Three-index conditions on a few orbitals: the cyclopropenyl radical (C₃H₃), (7e, 7o)

The model geometry is Cs, with these bond lengths in Å: C1–C2, C2–C3 1.46; C1–C3 1.32; C1–H1, C3–H3 1.08; C2–H2 1.09. Angles: H2–C2–C1 129°, H1–C1–C2 148°. Dihedrals: C3–C2–C1–H1 178°, H2–C2–C1–C3 about 114°. H is the Coulomb Hamiltonian of 7 electrons in the 7 natural orbitals of a ²A′ CASSCF/cc-pVDZ solution, with 7 inner orbitals (5 a′, 2 a″) kept full. This finite model is defined by its integrals in double precision, and its lower bounds say nothing about the continuum.

Orbitals (Cs labels; main atomic weights):
1 (a′): σ(C1–H1, C3–H3); H1/H3 1s 42%, C1/C3 2p 34%
2 (a″): σ(C1–H1, C3–H3); H1/H3 1s 43%, C1/C3 2p 35%
3 (a′): mixed; C1/C3 2p 85%, C2 2p 13%
4 (a′): on C2; C2 2p 69%, C1/C3 2p 14%
5 (a″): mixed; C1/C3 2p 100%
6 (a′): σ*(C1–H1, C3–H3); H1/H3 1s 55%, C1/C3 2s 24%
7 (a″): σ*(C1–H1, C3–H3); H1/H3 1s 55%, C1/C3 2p 21%

The determinant Φ with occupations |2221000⟩ and unpaired spins up lies at −115.1983 hartree. E is H's lowest doublet eigenvalue, in millihartree (mEh) from there, and −E will be called the correlation energy. On which orbitals must T1 and T2′ be imposed to mend the DQG lower bound?

Energy bounds are rounded outwards (lower ones down, upper ones up). The gaps and percentages that follow come from the printed numbers.

⟨H⟩ is linear in the one- and two-electron density matrices (the moments), so its minimum under conditions that every state obeys is a lower bound, here certified in interval arithmetic. The minimizing moments are called the optimum. With annihilators a, occupations n = a†a and their total N, ⟨B†B⟩ ≥ 0 for any linear combination B of monomials aa (D), a†a† (Q) or a†a (G). For aaa (T1) or a†aa (T2), the three-electron terms cancel in ⟨B†B + BB†⟩ ≥ 0. T2′ is ⟨B†B + CC†⟩ ≥ 0, where C is of type a†aa and B adds single annihilators to it. With S_z = S = 1/2, the sum rules are ⟨X(N↑ − 4)⟩ = ⟨X(N↓ − 3)⟩ = ⟨XS₊⟩ = 0 for X = 1 or a†a.

Full CI (392 ²A′ functions) gives a state Ψ with the leading weights |2221000⟩ 0.946, |2201200⟩ 0.026, |2210200⟩ 0.0076, |1121011⟩ 0.0073, |0221020⟩ 0.0021, |2021002⟩ 0.0019 and occupations 1.982, 1.981, 1.935, 0.992, 0.074, 0.018, 0.017. Ψ proves E ≤ −60.8494 and is numerically exact, so a lower bound's gap to that is its own slack. DQG gives E ≥ −65.37 in 0.8 s, a gap of 4.5206 mEh, or 7.4% of the correlation energy.

Restricted to k orbitals, T1 and T2′ are matrices with one row for each operator, or C(2k,3) + 2k C(2k,2) + 2k rows. The DQG optimum, with (uncertified) occupations 1.980, 1.980, 1.929, 0.991, 0.080, 0.020, 0.019, violates them by over 10⁻⁵ on 5 of the 21 pairs, 22 of the 35 triples and 34 of the 35 quadruples of orbitals. An eigenvalue is the least value of a condition's mean square over B with coefficients of norm 1. Each line below adds the conditions on one of the most violated sets to DQG, or on all sets of a size at once, as separate matrices.
orbitals | rows | lowest eigenvalue | E ≥ | DQG gap closed
{6,7} | 32 | −0.0012 | −65.34 | 0.7%
{1,5} | 32 | −0.00089 | −65.37 | 0%
{1,6,7} | 116 | −0.0014 | −65.32 | 1.1%
{3,6,7} | 116 | −0.0013 | −65.31 | 1.3%
{2,6,7} | 116 | −0.0013 | −65.33 | 0.9%
{2,3,5,6} | 288 | −0.0036 | −65.08 | 6.4%
{1,3,5,7} | 288 | −0.0036 | −65.10 | 6.0%
{3,4,5,7} | 288 | −0.0021 | −65.24 | 2.9%
{1,2,6,7} | 288 | −0.0016 | −65.06 | 6.9%
all pairs | 672 | – | −65.27 | 2.2%
all triples | 4060 | – | −65.07 | 6.6%

Now grow the best of those quadruples, 1, 2 [σ(C1–H1, C3–H3)] and 6, 7 [σ*(C1–H1, C3–H3)], by adding each time the orbital that exposes the lowest eigenvalue. The DQG optimum violates T1 on the set. Take B₁ = a₇↓a₇↑a₁↑ and B₂ = a₆↓a₆↑a₁↑ (braces are anticommutators).
rounded mean of | Ψ | DQG
{B₁†, B₁} = n₁↑n₇↑n₇↓ + (1−n₁↑)(1−n₇↑)(1−n₇↓) = 1 − n₁↑ − n₇↑ − n₇↓ + n₁↑n₇↑ + n₁↑n₇↓ + n₇↑n₇↓ | 0.0045 | 0.0038
{B₂†, B₂} = n₁↑n₆↑n₆↓ + (1−n₁↑)(1−n₆↑)(1−n₆↓) | 0.0046 | 0.0031
{B₁†, B₂} = [n₁↑ + (1−n₁↑)]a†₇↑a†₇↓a₆↓a₆↑ = a†₇↑a†₇↓a₆↓a₆↑ | 0.0038 | 0.0043
In the last column the cross term's size exceeds the Cauchy–Schwarz limit √(0.0038×0.0031) = 0.0034. For B = B₁ − B₂, ⟨B†B + BB†⟩ = 0.0038 + 0.0031 − 2×0.0043 = −0.0017, against 0.0015 in Ψ.
The DQG optimum violates T2′ on the set. Take B₁ = a†₆↓a₇↑a₁↑ and B₂ = a†₇↓a₆↑a₁↑.
rounded mean of | Ψ | DQG
{B₁†, B₁} = n₁↑(1−n₆↓)n₇↑ + (1−n₁↑)n₆↓(1−n₇↑) = n₆↓ − n₁↑n₆↓ + n₁↑n₇↑ − n₆↓n₇↑ | 0.0047 | 0.0042
{B₂†, B₂} = n₁↑n₆↑(1−n₇↓) + (1−n₁↑)(1−n₆↑)n₇↓ | 0.0049 | 0.0033
{B₁†, B₂} = −[n₁↑ + (1−n₁↑)]a†₇↑a†₇↓a₆↓a₆↑ = −a†₇↑a†₇↓a₆↓a₆↑ | −0.0038 | −0.0043
In the last column the cross term's size exceeds the Cauchy–Schwarz limit √(0.0042×0.0033) = 0.0037. For B = B₁ + B₂, ⟨B†B + BB†⟩ = 0.0042 + 0.0033 − 2×0.0043 = −0.0011, against 0.0020 in Ψ. With 288 rows on {1,2,6,7} (0.9 s), E ≥ −65.06: 6.9% of the DQG gap is closed.

Adding orbital 3, 4 or 5 would expose an eigenvalue of −0.0018, −0.00088 or −0.0014, so 3 [mixed] is next. The previous optimum violates T1 on the enlarged set. Take B₁ = a₆↑a₃↑a₁↑, B₂ = a₇↑a₃↑a₂↑ and B₃ = a₇↑a₂↑a₁↑.
rounded mean of | Ψ | optimum
{B₁†, B₁} = n₁↑n₃↑n₆↑ + (1−n₁↑)(1−n₃↑)(1−n₆↑) = 1 − n₁↑ − n₃↑ − n₆↑ + n₁↑n₃↑ + n₁↑n₆↑ + n₃↑n₆↑ | 0.00423 | 0.00405
{B₂†, B₂} = n₂↑n₃↑n₇↑ + (1−n₂↑)(1−n₃↑)(1−n₇↑) | 0.00403 | 0.00353
{B₃†, B₃} = n₁↑n₂↑n₇↑ + (1−n₁↑)(1−n₂↑)(1−n₇↑) | 0.00048 | 0.00004
{B₁†, B₂} = [n₃↑ + (1−n₃↑)]a†₁↑a†₆↑a₇↑a₂↑ = a†₁↑a†₆↑a₇↑a₂↑ | 0.00398 | 0.00373
{B₁†, B₃} = [n₁↑ + (1−n₁↑)]a†₃↑a†₆↑a₇↑a₂↑ = a†₃↑a†₆↑a₇↑a₂↑ | −0.00007 | −0.00022
{B₂†, B₃} = −[n₂↑n₇↑ − (1−n₂↑)(1−n₇↑)]a†₃↑a₁↑ = (1 − n₂↑ − n₇↑)a†₃↑a₁↑ | −0.00007 | 0.00017
For B = B₁ − B₂ + B₃, the last column gives ⟨B†B + BB†⟩ = 0.00405 + 0.00353 + 0.00004 − 2×0.00373 − 2×0.00022 − 2×0.00017 = −0.00062, against 0.00078 in Ψ.
The previous optimum violates T2′ on the enlarged set. Take B₁ = a†₃↓a₆↓a₁↑ and B₂ = a†₃↓a₇↓a₂↑.
rounded mean of | Ψ | optimum
{B₁†, B₁} = n₁↑(1−n₃↓)n₆↓ + (1−n₁↑)n₃↓(1−n₆↓) = n₃↓ − n₁↑n₃↓ + n₁↑n₆↓ − n₃↓n₆↓ | 0.00448 | 0.00396
{B₂†, B₂} = n₂↑(1−n₃↓)n₇↓ + (1−n₂↑)n₃↓(1−n₇↓) | 0.00477 | 0.00344
{B₁†, B₂} = [(1−n₃↓) + n₃↓]a†₁↑a†₆↓a₇↓a₂↑ = a†₁↑a†₆↓a₇↓a₂↑ | 0.00417 | 0.00399
In the last column the cross term's size exceeds the Cauchy–Schwarz limit √(0.00396×0.00344) = 0.00369. For B = B₁ − B₂, ⟨B†B + BB†⟩ = 0.00396 + 0.00344 − 2×0.00399 = −0.00058, against 0.00091 in Ψ. With 580 rows on {1,2,3,6,7} (1.4 s), E ≥ −64.49: 19% of the DQG gap is closed.

Adding orbital 4 or 5 would expose an eigenvalue of −0.0012 or −0.0050, so 5 [mixed] is next. The previous optimum violates T1 on the enlarged set. Take B₁ = a₆↑a₅↑a₁↓ and B₂ = a₇↑a₅↑a₂↓.
rounded mean of | Ψ | optimum
{B₁†, B₁} = n₁↓n₅↑n₆↑ + (1−n₁↓)(1−n₅↑)(1−n₆↑) = 1 − n₁↓ − n₅↑ − n₆↑ + n₁↓n₅↑ + n₁↓n₆↑ + n₅↑n₆↑ | 0.0042 | 0.0034
{B₂†, B₂} = n₂↓n₅↑n₇↑ + (1−n₂↓)(1−n₅↑)(1−n₇↑) | 0.0045 | 0.0033
{B₁†, B₂} = [n₅↑ + (1−n₅↑)]a†₁↓a†₆↑a₇↑a₂↓ = a†₁↓a†₆↑a₇↑a₂↓ | 0.0043 | 0.0041
In the last column the cross term's size exceeds the Cauchy–Schwarz limit √(0.0034×0.0033) = 0.0033. For B = B₁ − B₂, ⟨B†B + BB†⟩ = 0.0034 + 0.0033 − 2×0.0041 = −0.0015, against 0.0001 in Ψ.
The previous optimum violates T2′ on the enlarged set. Take B₁ = a†₂↑a₃↓a₃↑ and B₂ = a†₆↓a₅↓a₃↓.
rounded mean of | Ψ | optimum
{B₁†, B₁} = (1−n₂↑)n₃↑n₃↓ + n₂↑(1−n₃↑)(1−n₃↓) = n₂↑ − n₂↑n₃↑ − n₂↑n₃↓ + n₃↑n₃↓ | 0.0342 | 0.0341
{B₂†, B₂} = n₃↓n₅↓(1−n₆↓) + (1−n₃↓)(1−n₅↓)n₆↓ | 0.0020 | 0.0005
{B₁†, B₂} = −[n₃↓ + (1−n₃↓)]a†₃↑a†₆↓a₅↓a₂↑ = −a†₃↑a†₆↓a₅↓a₂↑ | −0.0050 | −0.0071
In the last column the cross term's size exceeds the Cauchy–Schwarz limit √(0.0341×0.0005) = 0.0041. For B = B₁ + 4B₂, ⟨B†B + BB†⟩ = 0.0341 + 16×0.0005 − 8×0.0071 = −0.0147, against 0.0262 in Ψ. With 1,024 rows on {1,2,3,5,6,7} (3.3 s), E ≥ −61.781: 79% of the DQG gap is closed.

Orbital 4 [on C2] comes last. With 1,652 rows on {1,2,3,4,5,6,7} (11 s), E ≥ −60.8904: 99.1% of the DQG gap is closed, and 0.0410 mEh (0.067% of the correlation energy) is left.

So 6 of the 7 orbitals, with 62% of the rows, bring 80% of what all 7 gain.